Bounds on the lowest ²Σ⁺ and ⁴Σ⁺ levels of BeHe₂⁵⁺ (line, R = 1 bohr)

Three electrons move in the continuum around fixed nuclei: Be, He(1) and He(2) lie on a line in that order, with spacing R, where R = 1. In atomic units Ĥ = h₁ + h₂ + h₃ + 1/r₁₂ + 1/r₁₃ + 1/r₂₃, with h = −∇²/2 − 4/r_Be − 2/r_He(1) − 2/r_He(2). Energies omit the nuclear repulsion, 4/1 + 8/1 + 8/2 = 16. The point group is C∞v, of whose rotations about the z axis only multiples of 45° are used to sort the states. In each of the sectors ²Σ⁺ (totally symmetric) and ⁴Σ⁺, the levels are E₀ ≤ E₁ ≤ …, with each multiplet counted once. Enclose E₀.

Bounds are rounded outwards (lower ones and ρ down, upper ones up). Percentage gaps come from the printed numbers.

The simplest bound unites the centres. With the hydrogen-like g_A = −∇²/2 − 8/r_A, h = (1/2)g_Be + (1/4)g_He(1) + (1/4)g_He(2), so dropping the repulsion and filling each g's shells gives at least −72 for doublets (1s² 2s) and −48 for quartets (1s 2s 2p). The states of h below −1.62 are counted by the eigenvalues above 1 of its Birman–Schwinger kernel. Expanding that in 1950 Sturmians, with a bound on the rest, shows that eigenvalue number 28 is at most 0.986, so there are only 27: 9×σ + 5×π + 3×δ + φ. Gaussian orbitals |i⟩ approximate those, and 2×π + 4×σ more allow for correlation. Bounds on their residuals prove h ≥ Σ eᵢ|i⟩⟨i| − 1.62(1 − P), where P projects on all 35. These are the main ones used below, with their radius about the centre of charge, their mean inverse distance from each kind of centre (which shows where they sit) and their e:

orbital | √⟨r²⟩ | ⟨1/r_Be⟩ | ⟨1/r_He(1)⟩ | ⟨1/r_He(2)⟩ | e
1σ | 0.822 | 3.90 | 1.09 | 0.52 | −11.089
2σ | 0.815 | 1.10 | 2.25 | 1.20 | −7.371
3σ | 1.30 | 0.81 | 1.22 | 1.96 | −5.207
1π | 1.17 | 1.07 | 0.98 | 0.60 | −4.719
4σ | 1.6 | 1.09 | 0.68 | 0.45 | −3.957
5σ | 1.8 | 0.78 | 0.92 | 0.60 | −3.276
1δ | 1.8 | 0.62 | 0.64 | 0.50 | −2.779
6σ | 1.8 | 0.77 | 0.76 | 0.86 | −2.547
1φ | 2.7 | 0.41 | 0.42 | 0.38 | −1.779

Without repulsion a configuration has its bare energy, the sum of its e. Bazley's projection restores part of the repulsion: by Cauchy–Schwarz, 1/r₁₂ is at least the operator that is (Q r₁₂ Q)⁻¹ on a set Q of orbital pairs and 0 elsewhere. One use of it is to split Ĥ into pairs, as half the sum of hᵢ + hⱼ + 2/rᵢⱼ. Each term is then above −16.819 (³Σ⁺) as a triplet and −18.294 (¹Σ⁺) as a singlet. That gives (3/4)(−16.819 − 18.294) ≥ −26.335 for doublets, which have on average 3/2 pairs of each kind, and (3/2)(−16.819) ≥ −25.229 for quartets, whose three pairs are all triplets. With the three projected repulsions kept together, a state with an electron outside P is only known to lie above the other two electrons' bound plus that electron's −1.62. That is a ceiling on the bounds, at −20.122 − 1.62 = −21.742 for doublets and −17.611 − 1.62 = −19.231 for quartets. With all pairs in Q, the sectors with the lowest bounds are:

sector | lowest configuration | bare | configurations | E₀ ≥
²Σ⁺ | (1σ)² 2σ | −11.089 − 11.089 − 7.371 = −29.549 | 1687 | −25.760
²Π | (1σ)² 1π | −11.089 − 11.089 − 4.719 = −26.897 | 2364 | −23.127
²Δ | (1σ)² 1δ | −11.089 − 11.089 − 2.779 = −24.957 | 1758 | −21.816
²Φ | (1σ)² 1φ | −11.089 − 11.089 − 1.779 = −23.957 | 1204 | ceiling
⁴Σ⁺ | 1σ 2σ 3σ | −11.089 − 7.371 − 5.207 = −23.667 | 682 | −21.347
⁴Π | 1σ 2σ 1π | −11.089 − 7.371 − 4.719 = −23.179 | 1102 | −20.706
⁴Δ | 1σ 2σ 1δ | −11.089 − 7.371 − 2.779 = −21.239 | 800 | −19.309
⁴Σ⁻ | 1σ (1π)² | −11.089 − 4.719 − 4.719 = −20.527 | 539 | ceiling
⁴Φ | 1σ 2σ 1φ | −11.089 − 7.371 − 1.779 = −20.239 | 546 | ceiling

The next bare energies in ²Σ⁺ are (1σ)² 3σ at −27.385, (1σ)² 4σ at −26.135 and 1σ (2σ)² at −25.831. The next bare energies in ⁴Σ⁺ are 1σ 2σ 4σ at −22.417, 1σ 2σ 5σ at −21.736 and 1σ 2σ 6σ at −21.007. With Q limited to pairs of the lowest orbitals (24 s in all), the ceiling and the first two levels' bounds are:

orbitals | ²Σ⁺ ceiling | E₀ ≥ | E₁ ≥ | ⁴Σ⁺ ceiling | E₀ ≥ | E₁ ≥
2 | −21.995 | −26.135 | −25.583 | −19.307 | −22.895 | −21.645
3 | −21.982 | −26.073 | −24.320 | −19.271 | −21.609 | −21.519
5 | −21.977 | −26.067 | −24.315 | −19.271 | −21.609 | −21.519
8 | −21.935 | −26.020 | −24.211 | −19.266 | −21.510 | −20.923
12 | −21.923 | −25.993 | −24.154 | −19.258 | −21.447 | −20.321
18 | −21.911 | −25.978 | −24.132 | −19.255 | −21.432 | −20.297
27 | −21.908 | −25.973 | −24.128 | −19.254 | −21.427 | −20.294
31 | −21.880 | −25.916 | −24.048 | −19.241 | −21.370 | −20.270
35 | −21.742 | −25.760 | −23.894 | −19.231 | −21.347 | −20.227

For a normalized ψ of K symmetrized correlated Gaussians, λ = ⟨Ĥ⟩ is an upper bound and r = (Ĥ − λ)ψ is the residual. If λ < ρ ≤ E₁, then (Ĥ − E₀)(Ĥ − ρ) ≥ 0, which gives Temple's E₀ ≥ λ − ‖r‖²/(ρ − λ). Even with half its kinetic energy, h is certified to stay above −22. So with T the electrons' kinetic energy and any s > 0, Ĥ + c ≥ (T + s)/2 for c = 66 + s/2. Dividing the product by Ĥ + c discounts the residual's short wavelengths, and gives the weighted bound E₀ ≥ λ − μ(ρ + c)/(ρ − λ) for a certified μ ≥ 2⟨r|(T + s)⁻¹|r⟩. Both norms are rounded up far enough to cover the rounding of λ.

²Σ⁺ has ρ = −23.894, s = 20 and c = 76:

K | λ | ‖r‖² | μ | Temple's bound | weighted bound | seconds
4 | −25.077 | 89.9 | 0.434 | −101.1 | −44.193 | 0.1
8 | −25.311 | 69.9 | 0.260 | −74.7 | −34.872 | 0.3
16 | −25.432 | 51.3 | 0.112 | −58.8 | −29.227 | 0.7
32 | −25.483 | 35.6 | 0.0400 | −47.9 | −26.795 | 1.9
64 | −25.500 | 19.3 | 0.0110 | −37.6 | −25.857 | 7.3
128 | −25.5054 | 10.0 | 0.00269 | −31.72 | −25.5924 | 20
256 | −25.5064 | 5.00 | 0.000537 | −28.61 | −25.5238 | 94

In the last row ρ − λ = 1.6124, so the weighted bound subtracts 0.000537·52.106/1.6124 ≤ 0.0174.

⁴Σ⁺ has ρ = −20.227, s = 20 and c = 76:

K | λ | ‖r‖² | μ | Temple's bound | weighted bound | seconds
4 | −20.797 | 90.2 | 0.633 | −179.1 | −82.735 | 0.09
8 | −21.066 | 54.2 | 0.244 | −85.7 | −37.287 | 0.2
16 | −21.200 | 34.7 | 0.103 | −56.9 | −27.105 | 0.6
32 | −21.252 | 25.8 | 0.0434 | −46.5 | −23.614 | 1.6
64 | −21.272 | 14.7 | 0.0134 | −35.4 | −21.988 | 5.3
128 | −21.278 | 8.55 | 0.00301 | −29.42 | −21.438 | 19
256 | −21.2792 | 3.43 | 0.000671 | −24.54 | −21.3148 | 81

In the last row ρ − λ = 1.0522, so the weighted bound subtracts 0.000671·55.773/1.0522 ≤ 0.0356.

Here are the lower bounds together. In brackets is each one's gap to the best upper bound, relative to the ionization energy (the ion's ground energy, from a separate trial function, less this level's upper bound: −19.917 + 25.506 = 5.589 for ²Σ⁺) and the mean electron repulsion (2.303 for ⁴Σ⁺).

method | ²Σ⁺ | ⁴Σ⁺
united centres | −72 (832%) | −48 (1160%)
bare | −29.549 (72%) | −23.667 (104%)
pairs | −26.335 (15%) | −25.229 (172%)
Bazley, 35 orbitals | −25.760 (4.5%) | −21.347 (2.9%)
Temple | −28.61 (56%) | −24.54 (142%)
weighted | −25.5238 (0.31%) | −21.3148 (1.5%)
E₀ ∈ | [−25.5238, −25.5064] | [−21.3148, −21.2792]

⁴Σ⁺ − ²Σ⁺ is in [4.1916, 4.2446], and the first row whose bound on ⁴Σ⁺ proves that order is "bare". Adding 16 for the centres puts ²Σ⁺ above −9.524, at least 6.073 above separated ground-state Be²⁺ + He⁺ + He²⁺ (at most −(4 − 5/16)² − 2 ≤ −15.597, by a screened 1s² trial function). Adding 16 for the centres puts ⁴Σ⁺ above −5.315, at least 6.685 above separated ground-state Be³⁺ + He⁺ + He⁺ (−8 − 2 − 2 = −12). The lowest doublet is ²Σ⁺, as the same methods give ²Π ≥ −23.127, ²Δ ≥ −21.816 and at least −21.742 in every other sector. The lowest quartet is ⁴Σ⁺, as the same methods give ⁴Π ≥ −20.706, ⁴Δ ≥ −19.309 and at least −19.231 in every other sector. The last trial functions have these means, which are not bounds (Σ runs over the electrons or their pairs, and equivalent centres are averaged):

state | kinetic energy | r₁₂ | Σ1/rᵢⱼ | Σ1/r_Be | Σ1/r_He(1) | Σ1/r_He(2)
²Σ⁺ | 16.421 | 1.21 | 3.709 | 8.070 | 4.095 | 2.584
⁴Σ⁺ | 15.262 | 1.56 | 2.303 | 5.687 | 4.396 | 3.651